Stretching zero-point energy of iodoamine

Consider the 3 bonds of iodoamine (SMILES NI), leaving out all other motion: 1 is N–I (2.088 Å, a = 1.56 Å⁻¹); 2 and 3 are N–H (1.017 Å, a = 2.14 Å⁻¹). With Δrᵢ a bond's extension and aᵢ its Morse parameter, let xᵢ = aᵢΔrᵢ ∈ ℝ, pᵢ = −i∂/∂xᵢ and yᵢ = 1 − exp(−xᵢ). Wilson's kinetic matrix and B3LYP/def2-TZVPP force constants, rounded and without couplings under 0.4%, give symmetric matrices g and f. In cm⁻¹, H = p·gp + y·fy, with

p·gp = 3.25p₁² + 82.1(p₂² + p₃²) − 2(p₁p₂ + p₁p₃) − 2.9p₂p₃,
y·fy = 26400y₁² + 37700(y₂² + y₃²) − 1100(y₁y₂ + y₁y₃) − 480y₂y₃.

Bound its lowest eigenvalue E. All claims are about this model, not about experiment.

Bounds, including any figure marked "at least", are rounded outwards (lower ones down, upper ones up); within lower bounds, ε and d·η/2 are rounded up, and the bonds' energies down, while the full N is shrunk slightly. The percentages below come from the printed numbers.

Uncoupled, each bond would be a Morse oscillator with energy √(gᵢᵢfᵢᵢ) − gᵢᵢ/4, in all 292.104 + 2·1738.785 = 3769.674. Since |2gᵢⱼpᵢpⱼ| ≤ ε(gᵢᵢpᵢ² + gⱼⱼpⱼ²) for ε = |gᵢⱼ|/√(gᵢᵢgⱼⱼ), and likewise for f, paying for the cross terms leaves the shares (0.876, 0.92, 0.92) of the gᵢᵢ and (0.964, 0.975, 0.975) of the fᵢᵢ. So E ≥ 268.46 + 2·1647.36 = 3563.18, and with one quantum in bond 1 the next level is at least 4095.83.

Completing a square with any vector field F(x) gives p·gp ≥ div F − F·g⁻¹F. Take F = N(y − η) for a matrix N with diagonal d, so that div F = Σdᵢ(1 − yᵢ), and put η = f⁻¹d/2. What remains is a quadratic form, and

E ≥ tr N − d·η/2 whenever f − Nᵀg⁻¹N ⪰ 0.

For N = diag(236.3, 1708.8, 1708.8) that matrix has the pivots 9090, 1500, 6.04, and E ≥ 3653.9 − 39.76. The choice N = √(gf) makes the matrix vanish. Its trace is half the sum of the harmonic frequencies 583.1, 3478.0, 3560.8, which before their rounding is at least 3810.9862. It has d = (292.49, 1759.25, 1759.25) and η = (0.00652, 0.0236, 0.0236), whose unrounded values give d·η/2 ≤ 42.4324. A rounded version that passes the test exactly is N = [292.49, −19.33, −19.33; −34.85, 1759.24, −21.17; −34.85, −21.17, 1759.24], which gives 3768.537.

From above, take the product of exp(−bᵢ(1 − mᵢ)xᵢ + bᵢyᵢ), with b = (90.13, 21.43, 21.43) and means ⟨y⟩ = m = (0.00653, 0.0236, 0.0236). Its energy is 1863.386 (kinetic) + 1863.197 (variances) + 42.514 (m·fm). Ritz's method multiplies it by polynomials in y. Each distance below is to the best opposite bound, 3768.555466 or 3768.555481, relative to the anharmonic correction 42.4324.

method | bound | distance | time
N diagonal | ≥ 3614.14 | 364% | 20 ms
N full (9 entries) | ≥ 3768.5538 | 0.0040% | 1 ms
degree 0 (1 function) | ≤ 3769.10 | 1.3% | 20 ms
degree 2 (10 functions) | ≤ 3768.566 | 0.025% | 20 ms
degree 4 (35 functions) | ≤ 3768.555510 | 0.00010% | 20 ms
degree 6 (84 functions) | ≤ 3768.555481 | 3.5×10⁻⁵% | 30 ms

Temple's inequality, with the variance 0.004511 at degree 6 and the next level's bound 4095.83, gives E ≥ 3768.555466. That beats the full N. So 3768.555466 ≤ E ≤ 3768.555481 for iodoamine, and the uncoupled value is too high by at least 1.1.

Forcing some entries of N to zero, and maximizing its trace again, shows what the 2 kinds of pair with the largest |NᵢⱼNⱼᵢ| are worth; the loss is the fall in the lower bound. Couplings are relative to the geometric mean of the diagonal, and the correlation of the y's is the Ritz state's.

pairs | bonds | in g | in f | correlation | loss
(1,2) (1,3) | N–I, N–H | −0.061 | −0.017 | −0.016 | 79
(2,3) | N–H, N–H | −0.018 | −0.006 | −0.006 | 41

For other masses, recalculate the full N, and the Ritz value at degree 6 with b and m adapted to the new g. A deuteron on bond 2 makes g₂₂ = 43.83 and 3304.0265 ≤ E ≤ 3304.0291.

Gaps and ratios use the printed bounds unless stated. Intermediate decimals and uncertified values are each rounded from full precision. The final lower bound is from Temple's inequality. The rounded N that is printed proves less.